A conformal image of the disc, of degree 9 and with twofold symmetry

The region is the image of |z| < 1 under f = z + z³/3 + z⁵/5 + z⁷/7 + z⁹/12. Bound the lowest eigenvalue λ of the continuum −∇² with a hard wall.

Bounds are rounded outwards (lower ones down, upper ones up). Gaps and percentages come from the printed bounds.

Here f′ = 1 + z² + z⁴ + z⁶ + 3z⁸/4. As (1 − z²)f′ = 1 − z⁸/4 − 3z¹⁰/4 has a positive real part, f is close-to-convex and so one-to-one (Kaplan). Pulled back to the disc, with z = r exp(iθ), the problem is −∇²ψ = λ|f′|²ψ. The area is π(1 + 1/3 + 1/5 + 1/7 + 1/16) ≤ 1.73870π, so with j = 2.4048255…, Faber–Krahn gives λ ≥ j²/1.73870 ≥ 3.326. The trial state 1 − r² gives λ ≤ 1/(1/6 + 1/60 + 1/210 + 1/504 + 1/1760) ≤ 5.246. The torsion function solves −∇²w₁ = |f′|² term by term:

source | term of w₁ | ∫source×w₁/π
1 | (1 − r²)/4 | 0.160193
r⁴ | (1 − r⁶)/36 | 0.029171
r⁸ | (1 − r¹⁰)/100 | 0.012235
r¹² | (1 − r¹⁴)/196 | 0.006754
9r¹⁶/16 | (1 − r¹⁸)/576 | 0.002414
2r² × cos 2θ | (r² − r⁴)/6 × cos 2θ | 1/42
2r⁶ × cos 2θ | (r² − r⁸)/30 × cos 2θ | 57/5600
2r¹⁰ × cos 2θ | (r² − r¹²)/70 × cos 2θ | 0.005680
3r¹⁴/2 × cos 2θ | (r² − r¹⁶)/168 × cos 2θ | 0.002726
2r⁴ × cos 4θ | (r⁴ − r⁶)/10 × cos 4θ | 1/168
2r⁸ × cos 4θ | (r⁴ − r¹⁰)/42 × cos 4θ | 0.003302
3r¹²/2 × cos 4θ | (r⁴ − r¹⁴)/120 × cos 4θ | 0.001577
2r⁶ × cos 6θ | (r⁶ − r⁸)/14 × cos 6θ | 11/5880
3r¹⁰/2 × cos 6θ | (r⁶ − r¹²)/72 × cos 6θ | 0.000885
3r⁸/2 × cos 8θ | (r⁸ − r¹⁰)/24 × cos 8θ | 1/2880

The last column adds up to m₁ ≤ 0.26710. The disc with the same torsional rigidity πm₁ has a lower level (Kohler-Jobin), so λ ≥ j²/√(8m₁) ≥ 3.9562. Iterate −∇²wₙ₊₁ = |f′|²wₙ exactly, with mₙ = ∫|f′|²wₙ/π and m₀ = area/π. Then wₙ has the energy m₂ₙ₋₁/m₂ₙ, an upper bound, and the variance m₂ₙ₋₂/m₂ₙ − (m₂ₙ₋₁/m₂ₙ)². From below, Payne–Rayner's (∫ψ)² ≥ (4π/λ)∫ψ² gives λ²ⁿ⁺¹ ≥ 4/m₂ₙ, and Temple can use λ₂ ≥ 6.65, twice Faber–Krahn's bound (Krahn–Szegő).

n | m₂ₙ₋₁ | m₂ₙ | variance | Payne–Rayner | Temple | upper | Temple's gap/upper | time so far
1 | 0.267095 | 0.0542754 | 7.817 | 4.1926 | 0.399 | 4.9212 | 92% | 4 ms
2 | 0.0114088 | 0.00241759 | 0.18 | 4.4028 | 4.625 | 4.7191 | 2.0% | 20 ms
3 | 0.000513656 | 0.000109243 | 0.022 | 4.4869 | 4.690 | 4.702 | 0.26% | 90 ms

The best mixtures of the first two, three and four iterates put λ in [4.648, 4.708], [4.6967, 4.6989] and [4.698747, 4.698757]. Against the last upper bound, Faber–Krahn is 29% too low, and Kohler-Jobin 16%.